Bounds on the lowest ²Σ⁺ and ⁴Σ⁺ levels of three electrons on three charges 3/2 (line with spacings R and 5R/4, R = 1 bohr)

Three electrons move in the continuum around fixed point charges: X(1), X(2) and X(3) lie on a line in that order, with spacings R and 5R/4, where R = 1. In atomic units Ĥ = h₁ + h₂ + h₃ + 1/r₁₂ + 1/r₁₃ + 1/r₂₃, with h = −∇²/2 − (3/2)/r_X(1) − (3/2)/r_X(2) − (3/2)/r_X(3). Energies omit the Coulomb energy among the centres, (9/4)/1 + (9/4)/1.25 + (9/4)/2.25 = 5.05. The point group is C∞v, of whose rotations about the z axis only multiples of 45° are used to sort the states. In each of the sectors ²Σ⁺ (totally symmetric) and ⁴Σ⁺, the levels are E₀ ≤ E₁ ≤ …, with each multiplet counted once. Enclose E₀.

Bounds are rounded outwards (lower ones and ρ down, upper ones up). Percentage gaps come from the printed numbers.

The simplest bound unites the centres. With the hydrogen-like g_A = −∇²/2 − 4.5/r_A, h = (1/3)g_X(1) + (1/3)g_X(2) + (1/3)g_X(3), so dropping the repulsion and filling each g's shells gives at least −22.78125 for doublets (1s² 2s) and −15.1875 for quartets (1s 2s 2p). The states of h below −0.49 are counted by the eigenvalues above 1 of its Birman–Schwinger kernel. Expanding that in 1518 Sturmians, with a bound on the rest, shows that eigenvalue number 31 is at most 0.953, so there are only 30: 10×σ + 6×π + 3×δ + φ. Gaussian orbitals |i⟩ approximate those, and 5×σ + 3×π + δ more allow for correlation. Bounds on their residuals prove h ≥ Σ eᵢ|i⟩⟨i| − 0.49(1 − P), where P projects on all 43. These are the main ones used below, with their radius about the centre of charge, their mean inverse distance from each kind of centre (which shows where they sit) and their e:

orbital | √⟨r²⟩ | ⟨1/r_X(1)⟩ | ⟨1/r_X(2)⟩ | ⟨1/r_X(3)⟩ | e
1σ | 0.966 | 1.17 | 1.64 | 0.82 | −3.814
2σ | 1.40 | 1.02 | 0.85 | 1.29 | −2.778
3σ | 1.83 | 0.87 | 1.02 | 0.80 | −1.782
1π | 1.75 | 0.62 | 0.74 | 0.58 | −1.775
4σ | 2.4 | 0.57 | 0.53 | 0.54 | −1.341
5σ | 3.2 | 0.43 | 0.41 | 0.47 | −1.109
1δ | 2.9 | 0.39 | 0.42 | 0.38 | −0.982
6σ | 4.0 | 0.37 | 0.43 | 0.34 | −0.854
1φ | 4.5 | 0.25 | 0.26 | 0.25 | −0.599

Without repulsion a configuration has its bare energy, the sum of its e. Bazley's projection restores part of the repulsion: by Cauchy–Schwarz, 1/r₁₂ is at least the operator that is (Q r₁₂ Q)⁻¹ on a set Q of orbital pairs and 0 elsewhere. One use of it is to split Ĥ into pairs, as half the sum of hᵢ + hⱼ + 2/rᵢⱼ. Each term is then above −5.455 (³Σ⁺) as a triplet and −5.881 (¹Σ⁺) as a singlet. That gives (3/4)(−5.455 − 5.881) ≥ −8.502 for doublets, which have on average 3/2 pairs of each kind, and (3/2)(−5.455) ≥ −8.183 for quartets, whose three pairs are all triplets. With the three projected repulsions kept together, a state with an electron outside P is only known to lie above the other two electrons' bound plus that electron's −0.49. That is a ceiling on the bounds, at −6.683 − 0.49 = −7.173 for doublets and −6.004 − 0.49 = −6.494 for quartets. With all pairs in Q, the sectors with the lowest bounds are:

sector | lowest configuration | bare | configurations | E₀ ≥
²Σ⁺ | (1σ)² 2σ | −3.814 − 3.814 − 2.778 = −10.406 | 2990 | −8.169
²Π | (1σ)² 1π | −3.814 − 3.814 − 1.775 = −9.403 | 4382 | −7.381
²Δ | (1σ)² 1δ | −3.814 − 3.814 − 0.982 = −8.610 | 3284 | ceiling
²Φ | (1σ)² 1φ | −3.814 − 3.814 − 0.599 = −8.227 | 2238 | ceiling
²Σ⁻ | 1σ (1π)² | −3.814 − 1.775 − 1.775 = −7.364 | 1870 | ceiling
⁴Σ⁺ | 1σ 2σ 3σ | −3.814 − 2.778 − 1.782 = −8.374 | 1265 | −6.770
⁴Π | 1σ 2σ 1π | −3.814 − 2.778 − 1.775 = −8.367 | 2070 | −6.754
⁴Δ | 1σ 2σ 1δ | −3.814 − 2.778 − 0.982 = −7.574 | 1523 | ceiling
⁴Σ⁻ | 1σ (1π)² | −3.814 − 1.775 − 1.775 = −7.364 | 1020 | ceiling
⁴Φ | 1σ 2σ 1φ | −3.814 − 2.778 − 0.599 = −7.191 | 1030 | ceiling

The next bare energies in ²Σ⁺ are (1σ)² 3σ at −9.410, 1σ (2σ)² at −9.370 and (1σ)² 4σ at −8.969. The next bare energies in ⁴Σ⁺ are 1σ 2σ 4σ at −7.933, 1σ 2σ 5σ at −7.701 and 1σ 2σ 6σ at −7.446. With Q limited to pairs of the lowest orbitals (28 s in all), the ceiling and the first two levels' bounds are:

orbitals | ²Σ⁺ ceiling | E₀ ≥ | E₁ ≥ | ⁴Σ⁺ ceiling | E₀ ≥ | E₁ ≥
2 | −7.273 | −8.566 | −8.358 | −6.547 | −7.840 | −7.399
3 | −7.245 | −8.312 | −8.097 | −6.523 | −7.375 | −7.143
5 | −7.239 | −8.305 | −8.091 | −6.523 | −7.375 | −7.143
8 | −7.234 | −8.290 | −7.854 | −6.522 | −7.142 | −6.887
13 | −7.229 | −8.274 | −7.594 | −6.516 | −6.881 | −6.837
18 | −7.223 | −8.266 | −7.508 | −6.514 | −6.832 | −6.641
30 | −7.219 | −8.257 | −7.500 | −6.511 | −6.825 | −6.562
36 | −7.209 | −8.217 | −7.460 | −6.502 | −6.794 | −6.538
43 | −7.173 | −8.169 | −7.415 | −6.494 | −6.770 | −6.523

For a normalized ψ of K symmetrized correlated Gaussians, λ = ⟨Ĥ⟩ is an upper bound and r = (Ĥ − λ)ψ is the residual. If λ < ρ ≤ E₁, then (Ĥ − E₀)(Ĥ − ρ) ≥ 0, which gives Temple's E₀ ≥ λ − ‖r‖²/(ρ − λ). Even with half its kinetic energy, h is certified to stay above −5.2. So with T the electrons' kinetic energy and any s > 0, Ĥ + c ≥ (T + s)/2 for c = 15.6 + s/2. Dividing the product by Ĥ + c discounts the residual's short wavelengths, and gives the weighted bound E₀ ≥ λ − μ(ρ + c)/(ρ − λ) for a certified μ ≥ 2⟨r|(T + s)⁻¹|r⟩. Both norms are rounded up far enough to cover the rounding of λ.

²Σ⁺ has ρ = −7.415, s = 5 and c = 18.1:

K | λ | ‖r‖² | μ | Temple's bound | weighted bound | seconds
4 | −7.871 | 6.45 | 0.255 | −22.1 | −13.847 | 0.09
8 | −7.976 | 5.23 | 0.163 | −17.30 | −11.081 | 0.2
16 | −8.044 | 4.23 | 0.0820 | −14.77 | −9.437 | 0.5
32 | −8.077 | 2.73 | 0.0366 | −12.21 | −8.668 | 1.3
64 | −8.093 | 1.76 | 0.0114 | −10.69 | −8.273 | 5.1
128 | −8.0975 | 0.930 | 0.00287 | −9.47 | −8.1425 | 20
256 | −8.0985 | 0.443 | 0.000648 | −8.747 | −8.1087 | 77

In the last row ρ − λ = 0.6835, so the weighted bound subtracts 0.000648·10.685/0.6835 ≤ 0.0102.

⁴Σ⁺ has ρ = −6.523, s = 5 and c = 18.1:

K | λ | ‖r‖² | μ | Temple's bound | weighted bound | seconds
4 | −6.479 | 4.83 | 0.207 | no bound | no bound | 0.09
8 | −6.609 | 4.51 | 0.148 | −59.1 | −26.533 | 0.2
16 | −6.690 | 3.66 | 0.0799 | −28.7 | −12.229 | 0.5
32 | −6.729 | 2.62 | 0.0327 | −19.5 | −8.567 | 1.7
64 | −6.743 | 1.65 | 0.0110 | −14.25 | −7.322 | 5.2
128 | −6.747 | 0.873 | 0.00259 | −10.65 | −6.881 | 19
256 | −6.7488 | 0.472 | 0.000595 | −8.84 | −6.7794 | 78

In the last row ρ − λ = 0.2258, so the weighted bound subtracts 0.000595·11.577/0.2258 ≤ 0.0306.

Here are the lower bounds together. In brackets is each one's gap to the best upper bound, relative to the ionization energy (the ion's ground energy, from a separate trial function, less this level's upper bound: −6.642 + 8.098 = 1.456 for ²Σ⁺) and the mean electron repulsion (1.461 for ⁴Σ⁺).

method | ²Σ⁺ | ⁴Σ⁺
united centres | −22.782 (1008%) | −15.188 (578%)
bare | −10.406 (158%) | −8.374 (111%)
pairs | −8.502 (28%) | −8.183 (98%)
Bazley, 43 orbitals | −8.169 (4.8%) | −6.770 (1.5%)
Temple | −8.747 (45%) | −8.84 (143%)
weighted | −8.1087 (0.70%) | −6.7794 (2.1%)
E₀ ∈ | [−8.1087, −8.0985] | [−6.770, −6.7488]

⁴Σ⁺ − ²Σ⁺ is in [1.3285, 1.3599], and the first row whose bound on ⁴Σ⁺ proves that order is "Bazley, 43 orbitals". Adding 5.05 for the centres puts ²Σ⁺ above −3.059, at least 0.316 above separated centres with one 1s electron on a charge 3/2, one 1s electron on another charge 3/2 and one 1s electron on another charge 3/2 (−9/8 − 9/8 − 9/8 = −3.375). Adding 5.05 for the centres puts ⁴Σ⁺ above −1.720, at least 1.655 above separated centres with one 1s electron on a charge 3/2, one 1s electron on another charge 3/2 and one 1s electron on another charge 3/2. The lowest doublet is ²Σ⁺, as the same methods give ²Π ≥ −7.381 and at least −7.173 in every other sector. With only ⁴Π ≥ −6.754 from Bazley's projection, this does not prove ⁴Σ⁺ to be the lowest quartet. The last trial functions have these means, which are not bounds (Σ runs over the electrons or their pairs, and equivalent centres are averaged):

state | kinetic energy | r₁₂ | Σ1/rᵢⱼ | Σ1/r_X(1) | Σ1/r_X(2) | Σ1/r_X(3)
²Σ⁺ | 4.294 | 1.83 | 2.096 | 3.167 | 3.617 | 2.876
⁴Σ⁺ | 4.474 | 2.53 | 1.461 | 2.729 | 3.105 | 2.622